Chiral Rabi model with a Kerr term: which of two sectors lies lower

A doublet (σz = ±1, σ₊ = σ₋† = |↑⟩⟨↓|) couples to untruncated oscillators a and b. In units of a's quantum,
H = a†a + b†b + 1.5σz + 0.02a†²a² + (aσ₊ + a†σ₋) + (b†σ₊ + bσ₋).
E₁ is the lowest energy among the states that H connects to |0,0,↓⟩ (no quanta in a, none in b), and E₂ the same for |0,0,↑⟩. Enclose E₂ − E₁.

Bounds are rounded outwards (lower ones down, upper ones up), and pivots are rounded down. Gaps come from the printed numbers.

First sector. aσ₊ annihilates |0,0,↓⟩, and b†σ₊ and a†σ₋ alternately generate |0,0,↓⟩, |0,1,↑⟩, |1,1,↓⟩, |1,2,↑⟩, |2,2,↓⟩, …. In this chain d(n) = ⟨n|H|n⟩ and β(n) = ⟨n−1|H|n⟩², counting sites from 0.
|j,j,↓⟩: d(2j) = j + j − 1.5 + 0.02j(j−1) = 0.02j² + 1.98j − 1.5, β(2j) = j.
|j,j+1,↑⟩: d(2j+1) = j + (j+1) + 1.5 + 0.02j(j−1) = 0.02j² + 1.98j + 2.5, β(2j+1) = j+1.
Thus d = −1.5, 2.5, 0.5, 4.5, 2.54, 6.54, 4.62, 8.62, … and β = 0, 1, 1, 2, 2, 3, 3, 4, ….

Second sector. bσ₋ annihilates |0,0,↑⟩, and a†σ₋ and b†σ₊ alternately generate |0,0,↑⟩, |1,0,↓⟩, |1,1,↑⟩, |2,1,↓⟩, |2,2,↑⟩, ….
|j,j,↑⟩: d(2j) = j + j + 1.5 + 0.02j(j−1) = 0.02j² + 1.98j + 1.5, β(2j) = j.
|j+1,j,↓⟩: d(2j+1) = (j+1) + j − 1.5 + 0.02j(j+1) = 0.02j² + 2.02j − 0.5, β(2j+1) = j+1.
Thus d = 1.5, −0.5, 3.5, 1.54, 5.54, 3.62, 7.62, 5.74, … and β = 0, 1, 1, 2, 2, 3, 3, 4, ….

In the first sector, ψ = (50, −13, 7, −2) has Σψ² = 2722 and Σdψ² = −3750 + 422.5 + 24.5 + 18 = −3285, and the links subtract 2(650√1 + 91√1 + 14√2) ≥ 1521.5, so ⟨H⟩ ≤ (−3285 − 1521.5)/2722 ≤ −1.765. For any weight q > 0, a link can lower the energy by at most qψ(n)² + (β/q)ψ(n−1)², by a completed square. So H ≥ diag R, with R(n) = d(n) − q(n) − β(n+1)/q(n+1) and q(0) = 0. In the second sector, q(2j) = 2j and q(2j+1) = j+1 give
R(2j) = 0.02j² + 1.98j + 1.5 − 2j − 1 = 0.02j² − 0.02j + 0.5,
R(2j+1) = 0.02j² + 2.02j − 0.5 − (j+1) − 0.5 = 0.02j² + 1.02j − 2.
Beyond site 3, R(n) ≥ R(5) = 0.12 ≥ x = −1.147, so there the pivots of H − x, eliminated inwards by p(n) = d(n) − x − β(n+1)/p(n+1), are at least q(n). From q(4) = 4, rounding down:
p(3): 2.687 − 2/4 → 2.187
p(2): 4.647 − 2/2.187 → 3.732
p(1): 0.647 − 1/3.732 → 0.379
p(0): 2.647 − 1/0.379 → 0.008
All are positive, so E₂ ≥ −1.147 > −1.765 ≥ E₁.

Conversely, for E₂, ψ = (19, −50, 13, −7) has Σψ² = 3079 and Σdψ² = 541.5 − 1250 + 591.5 + 75.46 = −41.54, and the links subtract 2(950√1 + 650√1 + 91√2) ≥ 3457.3, so ⟨H⟩ ≤ (−41.54 − 3457.3)/3079 ≤ −1.136. For E₁, q(2j) = 1.6j and q(2j+1) = 1.6(j+1) give
R(2j) = 0.02j² + 1.98j − 1.5 − 1.6j − 0.625 = 0.02j² + 0.38j − 2.125,
R(2j+1) = 0.02j² + 1.98j + 2.5 − 1.6(j+1) − 0.625 = 0.02j² + 0.38j + 0.275.
Beyond site 3, R(n) ≥ R(4) = −1.285 ≥ x = −1.769, and from q(4) = 3.2:
p(3): 6.269 − 2/3.2 → 5.644
p(2): 2.269 − 2/5.644 → 1.914
p(1): 4.269 − 1/1.914 → 3.746
p(0): 0.269 − 1/3.746 → 0.002
Hence 0.618 ≤ E₂ − E₁ ≤ −1.136 + 1.769 = 0.633.

With more digits, and the two gaps' sum relative to the splitting of about 0.625:
last site kept | E₁ | E₂ | both gaps/splitting | decided | time
1 | [−1.775, −1.736] | [−1.36, −0.91] | 0.78 | yes | 6 ms
2 | [−1.773, −1.761] | [−1.152, −1.101] | 0.10 | yes | 7 ms
3 | [−1.76708, −1.76645] | [−1.1460, −1.1364] | 0.016 | yes | 5 ms
4 | [−1.766988, −1.766903] | [−1.1427, −1.1415] | 0.0021 | yes | 6 ms
6 | [−1.76695175, −1.76695139] | [−1.1422638, −1.1422559] | 1.3e-5 | yes | 6 ms
So 0.6246875 ≤ E₂ − E₁ ≤ 0.6246959 from the last row, against 1 without the coupling. The last row's upper states have ⟨a†a⟩ ≈ 0.0191, ⟨b†b⟩ ≈ 0.0854 and ⟨σz⟩ ≈ −0.867, against ⟨a†a⟩ ≈ 0.906, ⟨b†b⟩ ≈ 0.0791 and ⟨σz⟩ ≈ −0.654 (uncertified).

With the couplings scaled by λ:
λ | E₂ − E₁
0.25 | [0.969, 0.970]
0.5 | [0.885, 0.886]
0.75 | [0.764, 0.765]
1 | [0.624, 0.625]
1.25 | [0.480, 0.481]
1.5 | [0.346, 0.347]
2 | [0.146, 0.147]